Binary alloy on the pyrochlore lattice, with V₁, V₃, V₃′ and V₄

The infinite pyrochlore lattice has sites (0,0,0), (1,1,0), (1,0,1), (0,1,1), repeated with periods (2,2,0), (2,0,2) and (0,2,2), with metric R² = x² + y² + z². Each site has an occupation n = 0 or 1, and H = Σ V nᵢnⱼ, counting each pair once, with couplings labelled by symmetry class. A solute atom has n = 1, and a host atom n = 0.

class | R² | example | pairs per site
1 | 2 | (0,0,0) to (1,1,0) | 3
3 | 8 | (0,0,0) to (−2,2,0), no site at its midpoint | 3
3′ | 8 | (0,0,0) to (2,2,0), a site at its midpoint | 3
4 | 10 | (0,0,0) to (−3,1,0) | 6

Bound the least energy per site E₀ at each concentration θ from 0 to 1/4, for (V₁, V₃, V₃′, V₄) = (20, 6, −5, 6) and (8, −1, 2, 3).

With spatial averages θ = ⟨n⟩ and P = ⟨nᵢnⱼ⟩, the energy per site is E = 3V₁P₁ + 3V₃P₃ + 3V₃′P₃′ + 6V₄P₄. An inequality that holds in every state of a small cluster can be averaged over all the cluster's symmetry images. That makes it a linear constraint on these moments in any configuration, periodic or not. Below, a, b, c, … are the values on a cluster's sites, in order, and brackets give the classes of their pairs. Coexisting domains of two structures attain the chord between their points (θ, E). Kanamori's method proves a chord to be E₀ by writing E minus the chord as a sum of nonnegative terms.

For (20, 6, −5, 6), E = 60P₁ + 18P₃ − 15P₃′ + 36P₄. A search of periodic cells suggests these structures, with moments (θ, P₁, P₃, P₃′, P₄):
I: the pure host; (0, 0, 0, 0, 0); E = 0
II: solute atoms only at (0,0,0), (3,2,1), with periods (2,0,2), (2,4,−2), (−2,4,2) (16-site cell, space group P2/c); (1/8, 0, 0, 1/24, 0); E = −5/8
III: solute atoms only at (0,0,0), (2,3,1), (3,1,2), (1,2,3), with periods (4,0,0), (0,4,0), (0,0,4) (16-site cell, space group P4₁32); (1/4, 0, 0, 0, 0); E = 0

On the regular tetrahedron a (0,0,0), b (2,2,0), c (2,0,2), d (0,2,2) [bc, bd, cd in class 3; ab, ac, ad in 3′], the integer N = b+c+d−a has ⟨N⟩ = 2θ and ⟨N²⟩ = 4θ + 6P₃ − 6P₃′, so N(N−1) ≥ 0 gives L₁ = θ + 3P₃ − 3P₃′ ≥ 0.
Chord I–II is exact, as E + 5θ = 5L₁ + 60P₁ + 3P₃ + 36P₄ ≥ 0.
On the 16-site cluster a (3,0,−1), b (2,1,−1), c (1,2,−1), d (3,−1,0), e (0,0,0), f (4,0,0), g (1,1,0), k (2,2,0), l (2,−1,1), m (1,0,1), o (0,1,1), p (4,1,1), r (3,2,1), s (1,−1,2), t (2,0,2), u (3,1,2), add these lines, whose means follow the arrows:
  4(c + s) + 3(e + o) − 3(a + d + f + g + m + p + r + u) → −10θ
  9eo + 6(bk + fp + lt) + 4(ad + af + df + pr + pu + ru) + 3(eg + em + gm + go + mo) + 2(bc + ck + ls + st) − (cg + ms) → 72P₁
  6(bl + kt) + 3(am + ar + bp + dg + du + fk + ft + gu + lp + mr) → 42P₃
  −2(ac + cm + cr + ds + gs + su) − 6(bo + ek + et + lo) → −36P₃′
  6(bt + kl) + 3(ae + au + de + dr + fg + fm + gp + mp + or + ou) → 42P₄
  3(ag + ap + bf + dm + dp + fl + fr + fu + gr + kp + mu + pt) − 3(ce + co + es + os) − 6(be + el + ko + ot) → 0, in a further class 2, with R² = 6
  3(ao + do + er + eu) + bs + cl + ct + ks − 2(as + cd + cf + cp + cu + fs + ps + rs) → 0, in a further class 5, with R² = 14
Over 2¹⁶ states the least sum is −3, so L₂ = 3 − 10θ + 72P₁ + 42P₃ − 36P₃′ + 42P₄ ≥ 0.
On a cluster of 16 sites, optimized weights (not listed), checked on all 2¹⁶ states, give L₃ = 7 − 28θ + 154P₁ + 78P₃ − 64P₃′ + 78P₄ ≥ 0.
Chord II–III is not proved: E − (5θ − 255/184) = (25/92)L₂ + (15/184)L₃ + (2565/92)P₁ + (21/92)P₃ + (1677/92)P₄ ≥ 0 falls 25/184 short, at moments (15/92, 0, 0, 7/184, 0) for which no structure was found.

The formation energies E − 99θ are −13 (II) and −99/4 (III). A linear program at fixed θ also bounds E₀, starting from the range that the one-site moment leaves each term alone (Fréchet's inequalities). The table gives its bound at the θ of II and III as larger clusters are admitted, and the worst gap there, relative to the 99/16 by which III beats a random arrangement with the same θ, which has E = 99/16.

θ | 1/8 | 1/4 | gap
each term alone (Fréchet) | −15/8 | −15/4 | 61%
plus L on ≤ 4 sites | −5/8 | −5/4 | 20%
plus L on ≤ 16 sites | −5/8 | −3/52 | 0.93%

For (8, −1, 2, 3), E = 24P₁ − 3P₃ + 6P₃′ + 18P₄. The candidates are:
I: θ = 0, E = 0
IV: solute atoms only where x + y − z ≡ 2 mod 8 (8-site cell, space group R-3m); (1/8, 0, 1/8, 0, 0); E = −3/8
III: θ = 1/4, E = 0

On (0,0,0), (−2,2,0) [in class 3], L₄ = ⟨b(1−a)⟩ = θ − P₃ ≥ 0.
Chord I–IV is exact, as E + 3θ = 3L₄ + 24P₁ + 6P₃′ + 18P₄ ≥ 0.
On a (2,1,−1), b (1,2,−1), c (0,0,0), d (1,1,0), e (2,2,0), f (2,−1,1), g (1,0,1), k (0,1,1), l (3,2,1), m (1,−1,2), o (2,0,2), p (3,1,2), r (0,2,2), add:
  d + g − (a + b + e + f + m + o) − 2(c + k) → −8θ
  5dg + 3lp + 2(cd + cg + ck + dk + gk) + ab + ad + ae + bd + be + de + fg + fm + fo + gm + go + mo → 30P₁
  −3(dp + gl) → −6P₃
  ak + bg + ce + co + dm + fk → 6P₃′
  3(lr + pr) → 6P₄
  ac + ag + bc + bk + cf + cm + df + do + eg + ek + km + ko − 3(dl + dr + gp + gr) → 0, in class 2
Over 2¹³ states the least sum is −2, so L₅ = 1 − 4θ + 15P₁ − 3P₃ + 3P₃′ + 3P₄ ≥ 0.
On a cluster of 16 sites, optimized weights (not listed), checked on all 2¹⁶ states, give L₆ = 1 − 3θ + 17P₁ − 5P₃ + 5P₃′ + 7P₄ ≥ 0.
Chord IV–III is not proved: E − (3θ − 9/11) = (6/11)L₅ + (3/11)L₆ + (123/11)P₁ + 3P₃′ + (159/11)P₄ ≥ 0 falls 3/44 short, at moments (2/11, 0, 1/11, 0, 0) for which no structure was found.
The formation energies E − 45θ are −6 (IV) and −45/4 (III). At θ = 1/4 the linear program's bound, with Fréchet's inequalities always kept, drops from 0 to −3/20 without L₅. No other single L matters there.

The searches whose results were kept took 2 s.